Four protons in the 0h9/2 shell with a 1/r repulsion: bounds on the ground state

Four protons occupy one j = 9/2 orbit, a finite basis of 10 states. In MeV,
H = 2 n₀ + 1.72 n₂ + 1.55 n₄ + 1.46 n₆ + 1.48 n₈,
where n_J counts the pairs of angular momentum J = 0, 2, …, 8. The pair energies are the matrix elements of 1/r between oscillator orbitals, scaled and rounded. Bound E, the lowest of the 18 levels with any total spin I.

After allowing for any numerical error, bounds are rounded outwards (lower ones down, upper ones up). Gaps and percentages come from the printed numbers.

⟨H⟩ depends only on the mean n_J ≥ 0, so minimizing it under any conditions that every state obeys bounds E from below. There are 4·3/2 = 6 pairs, so E ≥ 6·1.46 = 8.76. That minimum has n₆ = 6.

The square of the rank-k multipole operator (k = 1, …, 9) can't be negative. Recoupled into pairs, it is G_k = 4 + 2 Σ R_k(J) n_J ≥ 0, with R_k(J) = −10{9/2 9/2 J; 9/2 9/2 k} (a 6j symbol). With v particles unpaired (the seniority), the quasi-spin Casimir gives n₀ = (4 − v)(8 − v)/20. The levels divide into 1 with v = 0, 4 with v = 2 and 13 with v = 4, so n₀ ≤ 8/5.

Of these 10 inequalities the minimum violates two. Each step imposes the violated one that raises the bound most.
1. G₂ = 4 + (66 n₀ + 43 n₂ + n₄ − 32 n₆ − 12 n₈)/33 is −20/11 there. Imposing G₂ ≥ 0 gives E ≥ 8.820, at n₆ = 3 and n₈ = 3. In its place, G₆ (which was −1.1) would give 8.792.
Now all 10 hold. The linear program's multipliers give a certificate, in which no term after the first is negative in this sector. Using Σ n_J = 6,
H = 8.82 + 0.442 n₀ + 0.185 n₂ + 0.057 n₄ + 0.033 G₂ ≥ 8.82.
Leaving out one group at a time, the linear program falls to 8.760 without the even-rank G_k, and can spare seniority or the odd-rank G_k.

Trial states in this sector bound E from above. The one of seniority 0, with n_J ≈ 1.60, 0.50, 0.90, 1.30, 1.70, gives E ≤ 9.870. The best vector in 18 determinants (4 ms), with n_J ≈ 0, 0, 0.52, 1.69, 3.78, gives E ≤ 8.883. The best vector's excess of 0.063 MeV over 8.820 comes from the certificate's terms (multiplier times value in the unrounded state), led by 0.033·1.00 for G₂ (52%) and 0.057·0.524 for n₄ (47%). The other 1% is rounding.

For O of the form a†a†a† (T1) or a†a†a (T2), the three-body terms of O†O + OO† ≥ 0 cancel, which leaves 22 matrix conditions on the n_J, of size ≤ 5. Step 1 violates eight, above all T2 at rank 5/2. That one implies 275 n₀ + 58 n₂ + 239 n₄ − 60 n₆ + 5 n₈ ≥ 0, where step 1 has −165, and this cut alone gives 8.869. With all 22, a minimum (uncertified) has n_J ≈ 0.00, 0.00, 0.45, 2.03, 3.52.
conditions | E ≥ | gap | time
sum rules | 8.760 | 45% | <1 ms
linear program | 8.820 | 23% | <1 ms
+ T1 | 8.839 | 16% | 20 ms
+ T2 | 8.870 | 4.7% | 30 ms
Gaps to the upper bound are shares of the 0.276 MeV of binding below 9.159, the mean energy of all states. So 8.870 ≤ E ≤ 8.883 MeV, with the lower bound from the T2 row, whose own certificate isn't printed.

For neighbouring particle numbers, the two lower bounds and the upper one are:
protons | levels | linear program | + T1, T2 | E ≤
2 | 5 | 1.46 | 1.46 | 1.47
3 | 10 | 4.38 | 4.40 | 4.43
4 | 18 | 8.82 | 8.87 | 8.89
5 | 20 | 14.79 | 14.92 | 14.93
6 | 18 | 22.55 | 22.60 | 22.63
The second difference E(3) + E(5) − 2E(4) is therefore between 1.54 and 1.62 MeV. So E(4) lies below the mean of its neighbours.